The scattering parameter of the tail 1/r⁶ + 4/r⁹ outside a hard core in four dimensions, ℓ = 0, bounded by its Born series

In the continuum in four dimensions, H = −∇² + g v(r) (ħ = 1, mass ½), with v(r) = 1/r⁶ + 4/r⁹ outside a hard core at r = 1, where the wavefunction vanishes. At zero energy and ℓ = 0 the radial function R approaches 1 − a/r². How tightly do N Born terms confine a at g = −12.3 and g = 200, and what changes with v divided by r²?

Bounds are rounded outwards (lower ones down, upper ones up), as is the limit on the eigenvalues x, but coefficients in formulas go to the nearest. Percentages, except shares of μ, come from the printed numbers.

Expand r²R = Σ(−g)ⁿfₙ from the free solution f₀ = r² − 1. Later orders are bounded and solve −fₙ₊₁″ + fₙ₊₁′/r = v fₙ with fₙ₊₁(1) = 0. Then a = 1 + m₀g − m₁g² + m₂g³ − …, with mₙ = fₙ₊₁(∞).

v f₀ = 1/r⁴ − 1/r⁶ + 4/r⁷ − 4/r⁹
f₁ = 169/1260 − 1/(8r²) + 1/(24r⁴) − 4/(35r⁵) + 4/(63r⁷)
m₀ = 169/1260 ≈ 0.1341270
v f₁ = 169/(1260r⁶) − 1/(8r⁸) + 169/(315r⁹) + 1/(24r¹⁰) − 43/(70r¹¹) + 29/(126r¹³) − 16/(35r¹⁴) + 16/(63r¹⁶)
f₂ = 265103/45405360 − 169/(30240r⁴) + 1/(384r⁶) − 169/(19845r⁷) − 1/(1920r⁸) + 43/(6930r⁹) − 29/(18018r¹¹) + 2/(735r¹²) − 1/(882r¹⁴)
m₁ = 265103/45405360 ≈ 0.005838584
m₂ ≈ 0.0003580138, m₃ ≈ 0.00002295571, m₄ ≈ 1.485053×10⁻⁶, m₅ ≈ 9.626274×10⁻⁸, m₆ ≈ 6.242768×10⁻⁹

These are moments of a positive measure μ on the eigenvalues x of the Birman–Schwinger kernel K = √v (−∇²)⁻¹ √v, and a − 1 = ∫ g dμ/(1 + gx). Here Tr K = 53/504 ≈ 0.10516 and Tr K² = 58769/12972960 ≈ 0.0045301, which exceeds each x², so 0 < x < 1/14.8. For g > −14.8, Jensen's inequality for dμ shows that 1 + (169g/1260)/(1 + 0.0435303g) is below a for repulsion and above it for attraction. For x dμ it gives a ≤ 1 + 169g/1260 − 0.00583858g²/(1 + 0.0613186g). For (1 − 14.8x)dμ, whose mean is (m₁ − 14.8m₂)/(m₀ − 14.8m₁) ≈ 0.0113165, it gives a ≥ 1 + 0.0573154g/(1 + 0.0113165g) + 0.0768116g/(1 + 5g/74). With m₀m₂ − m₁² ≈ 0.000013930, m₀m₃ − m₁m₂ ≈ 9.8869×10⁻⁷ and m₁m₃ − m₂² ≈ 5.8550×10⁻⁹, the two-point Gauss rule sharpens the first formula to 1 + (169g/1260 + 0.00368095g²)/(1 + 0.0709741g + 0.000420305g²). Decimals are shown rounded, while these formulas, the Born sums and the bounds use unrounded ones. The tables use such rules for N moments, fixing nodes at the ends of the range as needed (Radau, Lobatto), and gaps are relative to a − 1 as found by direct integration.

At g = −12.3 the sector has no bound state, since 12.3 < 14.8:
N | Born sum | lower | upper | gap
1 | −0.6498 | −8.77 | −0.64 | 140%
2 | −1.533 | −5.88 | −2.55 | 58%
3 | −2.199 | −5.42 | −4.24 | 20%
4 | −2.725 | −5.20 | −4.733 | 8.1%
5 | −3.143 | −4.94 | −4.7875 | 2.6%
6 | −3.476 | −4.806 | −4.79090 | 0.26%
7 | −3.742 | −4.79172 | −4.7910451 | 0.012%
Direct integration (uncertified) gives −4.7910499, so the four-term sum misses by 36% and the Gauss rule by 1.0%.

At g = 200 the series diverges, its radius being below m₀/m₁ ≈ 22.97:
N | Born sum | lower | upper | gap
1 | 27.83 | 2.84 | 27.9 | 394%
2 | −205.7 | 3.76 | 11.74 | 125%
3 | 2658 | 5.57 | 10.22 | 73%
4 | −34070 | 6.43 | 9.15 | 43%
5 | 441100 | 6.59 | 7.73 | 18%
6 | −5720000 | 7.26 | 7.68 | 6.6%
7 | 7.419×10⁷ | 7.275 | 7.397 | 1.9%
Direct integration (uncertified) gives 7.368, so the upper bound has 66% of the slack at N = 4.

With v divided by r²:
v f₀ = 1/r⁶ − 1/r⁸ + 4/r⁹ − 4/r¹¹
f₁ = 487/11088 − 1/(24r⁴) + 1/(48r⁶) − 4/(63r⁷) + 4/(99r⁹)
m₀ = 487/11088 ≈ 0.04392136
m₁ ≈ 0.001338457, m₂ ≈ 0.00005046935, m₃ ≈ 1.960958×10⁻⁶
Now Tr K = 97/1584 ≈ 0.061237 and Tr K² = 270983/165876480 ≈ 0.0016336, so 0 < x < 1/24. For g > −24, 1 + 0.0159165g/(1 + 0.0107805g) + 0.0280048g/(1 + g/24) ≤ a ≤ 1 + 487g/11088 − 0.00133846g²/(1 + 0.0377071g). At g = −12.3 that is 0.0677 ≤ a ≤ 0.0822, around the integrated 0.07687, a gap of 1.6% instead of 20%. The Gauss rule 1 + (487g/11088 + 0.000580388g²)/(1 + 0.0436882g + 0.000182268g²) gives a ≤ 0.07708. Numerically, the largest x is 1/25.55 instead of 1/15.42, and its share of μ 74% instead of 63%.